Where Temple's bound loses for ¹A₁, ³A₁ and ³B₂ in BHe₂⁷⁺ (isosceles triangle with apex angle 90°, R = 0.5 bohr)

Two electrons move in the continuum around fixed nuclei: He(1) and He(2) are each a distance R from B, at an angle of 90°, where R = 0.5. In atomic units Ĥ = h₁ + h₂ + 1/r₁₂, with h = −∇²/2 − 2/r_He(1) − 5/r_B − 2/r_He(2). Energies omit the nuclear repulsion, 2·10/0.5 + 4/0.7071 ≈ 45.657. The point group is C2v, with He(1) at (0, 0.35, −0.20), B at (0, 0, 0.16) and He(2) at (0, −0.35, −0.20). In each of the sectors ¹A₁ (totally symmetric), ³A₁ and ³B₂ (transforming like y), the levels are E₀ ≤ E₁ ≤ …, with each multiplet counted once. How is a trial function's residual spread over kinetic energy, and what does weighting it gain?

Bounds are rounded outwards (lower ones and ρ down, upper ones up), and gaps and percentages come from the printed numbers. Gaps, w and w·m are rounded up, and shares of ‖r‖² down.

Certified lower bounds on the levels of h include −20.676 (1a₁), −10.018 (2a₁), −9.919 (1b₂), −7.068 (3a₁), −4.731 (4a₁), −4.729 (2b₂) and −4.316 (3b₂). Their sums bound the levels of Ĥ, as the repulsion is positive. Bazley's projection, 1/r₁₂ ≥ (Q r₁₂ Q)⁻¹ with Q spanned by the pairs of 41 orbitals, restores part of it:

sector | some low configurations without repulsion | Bazley's E₀ ≥ | Bazley's E₁ ≥
¹A₁ | (1a₁)² −41.352, 1a₁ 2a₁ −30.694, 1a₁ 3a₁ −27.744 | −38.543 | −28.768
³A₁ | 1a₁ 2a₁ −30.694, 1a₁ 3a₁ −27.744, 1a₁ 4a₁ −25.407 | −29.196 | −26.576
³B₂ | 1a₁ 1b₂ −30.595, 1a₁ 2b₂ −25.405, 1a₁ 3b₂ −24.992 | −29.089 | −24.444

For a normalized ψ of K symmetrized correlated Gaussians, λ = ⟨Ĥ⟩ is an upper bound and r = (Ĥ − λ)ψ is the residual. If λ < ρ ≤ E₁, then (Ĥ − E₀)(Ĥ − ρ) ≥ 0, which gives Temple's E₀ ≥ λ − ‖r‖²/(ρ − λ). Even with half its kinetic energy, h is certified to stay above −34. So with T the electrons' kinetic energy and any s > 0, Ĥ + c ≥ (T + s)/2 for c = 68 + s/2. Dividing the product by Ĥ + c discounts the residual's short wavelengths, and gives the weighted bound E₀ ≥ λ − μ(ρ + c)/(ρ − λ) for a certified μ ≥ 2⟨r|(T + s)⁻¹|r⟩. Both norms are rounded up far enough to cover the rounding of λ.

Both norms come from m(t) = ⟨r|exp(−tT)|r⟩, in which kinetic energies above about 1/t are damped: ‖r‖² = m(0), and μ must be at least 2∫exp(−st)m(t)dt over t > 0. That integrand is convex, so trapezoids overestimate it, and any μ ≥ Σ w·m will do. The weight w is exp(−st) times the lengths of the intervals beside t, with 2/s for the unbounded one. Each sector's first table has m for several bases, and that sum for the largest, all rounded up. Its second compares some smaller bases' gaps with their error, estimated by the height δ of their λ above the best one.

¹A₁ has ρ = −28.768, s = 20 and c = 78:

t | m, K = 16 | m, K = 64 | m, K = 256 | w | w·m
0 | 59.5 | 7.63 | 2.34 | 2.00×10⁻⁷ | 4.68×10⁻⁷
2×10⁻⁷ | not computed | not computed | 0.0640 | 1.00×10⁻⁶ | 6.40×10⁻⁸
1×10⁻⁶ | not computed | 1.10 | 0.0138 | 4.80×10⁻⁶ | 6.63×10⁻⁸
5×10⁻⁶ | not computed | 0.470 | 0.00528 | 1.90×10⁻⁵ | 1.01×10⁻⁷
2×10⁻⁵ | 15.5 | 0.165 | 0.00248 | 9.50×10⁻⁵ | 2.36×10⁻⁷
0.0001 | 5.15 | 0.0496 | 0.000935 | 0.000480 | 4.49×10⁻⁷
0.0005 | 1.81 | 0.0158 | 0.000297 | 0.00189 | 5.62×10⁻⁷
0.002 | 0.512 | 0.00538 | 9.01×10⁻⁵ | 0.00913 | 8.23×10⁻⁷
0.01 | 0.0955 | 0.00101 | 1.56×10⁻⁵ | 0.0393 | 6.14×10⁻⁷
0.05 | 0.0112 | 9.59×10⁻⁵ | 1.36×10⁻⁶ | 0.0516 | 7.02×10⁻⁸

The sum is at most 3.46×10⁻⁶. With μ = 3.46×10⁻⁶ and λ = −38.3154016 the gap is 3.46×10⁻⁶·49.232/9.5474016 ≤ 0.0000179, against Temple's 2.34/9.5474016 ≤ 0.246. So E₀ ∈ [−38.3154195, −38.3154016].

K | λ | δ | ‖r‖² | μ | Temple gap/δ | weighted gap/δ
4 | −38.124 | 0.191 | 205 | 0.384 | 115 | 11
8 | −38.272 | 0.0434 | 98.0 | 0.0975 | 238 | 12
16 | −38.3083 | 0.00710 | 59.5 | 0.0176 | 878 | 13
32 | −38.3144 | 0.00100 | 21.2 | 0.00226 | 2221 | 12
64 | −38.315329 | 7.26×10⁻⁵ | 7.63 | 0.000185 | 11008 | 13

³A₁ has ρ = −26.576, s = 20 and c = 78:

t | m, K = 16 | m, K = 64 | m, K = 256 | w | w·m
0 | 62.0 | 14.1 | 2.55 | 1.00×10⁻⁶ | 2.55×10⁻⁶
1×10⁻⁶ | not computed | not computed | 0.112 | 5.00×10⁻⁶ | 5.60×10⁻⁷
5×10⁻⁶ | not computed | 2.54 | 0.0324 | 1.90×10⁻⁵ | 6.16×10⁻⁷
2×10⁻⁵ | not computed | 1.01 | 0.0131 | 9.50×10⁻⁵ | 1.25×10⁻⁶
0.0001 | 12.1 | 0.307 | 0.00482 | 0.000480 | 2.32×10⁻⁶
0.0005 | 4.53 | 0.0904 | 0.00157 | 0.00189 | 2.97×10⁻⁶
0.002 | 1.71 | 0.0292 | 0.000528 | 0.00913 | 4.83×10⁻⁶
0.01 | 0.344 | 0.00595 | 0.000105 | 0.0393 | 4.13×10⁻⁶
0.05 | 0.0403 | 0.000497 | 1.01×10⁻⁵ | 0.0516 | 5.22×10⁻⁷

The sum is at most 1.98×10⁻⁵. With μ = 1.98×10⁻⁵ and λ = −29.164150 the gap is 1.98×10⁻⁵·51.424/2.588150 ≤ 0.000394, against Temple's 2.55/2.588150 ≤ 0.986. So E₀ ∈ [−29.164544, −29.164150].

K | λ | δ | ‖r‖² | μ | Temple gap/δ | weighted gap/δ
2 | −28.053 | 1.11 | 229 | 1.32 | 140 | 41
4 | −28.674 | 0.490 | 196 | 0.830 | 191 | 42
8 | −29.022 | 0.142 | 136 | 0.257 | 392 | 38
16 | −29.139 | 0.0252 | 62.0 | 0.0519 | 960 | 41

³B₂ has ρ = −24.444, s = 20 and c = 78:

t | m, K = 16 | m, K = 64 | m, K = 256 | w | w·m
0 | 49.6 | 7.32 | 1.67 | 2.00×10⁻⁷ | 3.34×10⁻⁷
2×10⁻⁷ | not computed | not computed | 0.104 | 1.00×10⁻⁶ | 1.04×10⁻⁷
1×10⁻⁶ | not computed | not computed | 0.0242 | 4.80×10⁻⁶ | 1.17×10⁻⁷
5×10⁻⁶ | not computed | 0.969 | 0.00922 | 1.90×10⁻⁵ | 1.76×10⁻⁷
2×10⁻⁵ | 20.4 | 0.444 | 0.00449 | 9.50×10⁻⁵ | 4.27×10⁻⁷
0.0001 | 7.03 | 0.133 | 0.00196 | 0.000480 | 9.41×10⁻⁷
0.0005 | 2.30 | 0.0383 | 0.000842 | 0.00189 | 1.60×10⁻⁶
0.002 | 0.979 | 0.0132 | 0.000323 | 0.00913 | 2.95×10⁻⁶
0.01 | 0.218 | 0.00271 | 6.15×10⁻⁵ | 0.0393 | 2.42×10⁻⁶
0.05 | 0.0231 | 0.000276 | 5.37×10⁻⁶ | 0.0516 | 2.78×10⁻⁷

The sum is at most 9.35×10⁻⁶. With μ = 9.35×10⁻⁶ and λ = −29.059323 the gap is 9.35×10⁻⁶·53.556/4.615323 ≤ 0.000109, against Temple's 1.67/4.615323 ≤ 0.362. So E₀ ∈ [−29.059432, −29.059323].

K | λ | δ | ‖r‖² | μ | Temple gap/δ | weighted gap/δ
2 | −28.292 | 0.767 | 184 | 1.11 | 62 | 20
4 | −28.818 | 0.241 | 131 | 0.392 | 124 | 20
8 | −28.985 | 0.0743 | 94.4 | 0.140 | 280 | 22
16 | −29.045 | 0.0143 | 49.6 | 0.0294 | 754 | 24
32 | −29.0574 | 0.00192 | 21.7 | 0.00447 | 2450 | 27

At most 2.72 m(t) of ‖r‖² can lie at kinetic energies T < 1/t, so the rest lies higher. That share is shown for the largest basis, using a lower bound on its ‖r‖². The table also gives the factors by which the error and the two norms fall as K grows, and the enclosure's width relative to the ionization energy (the ion's ground energy, from a separate trial function, less this level's upper bound: −20.669 + 38.315 = 17.646 for ¹A₁, −20.669 + 29.164 = 8.495 for ³A₁, −20.669 + 29.059 = 8.390 for ³B₂).

sector | share of ‖r‖² | K | δ falls by | μ by | ‖r‖² by | width | seconds for the largest basis
¹A₁ | 1 − 2.72·0.0640/2.33 ≥ 92% at T > 5000000 | 16 → 64 | 98 | 95 | 7.8 | 0.00010% | 87
³A₁ | 1 − 2.72·0.112/2.54 ≥ 88% at T > 1000000 | 4 → 16 | 19 | 16 | 3.2 | 0.0046% | 81
³B₂ | 1 − 2.72·0.104/1.66 ≥ 82% at T > 5000000 | 8 → 32 | 39 | 31 | 4.4 | 0.0013% | 91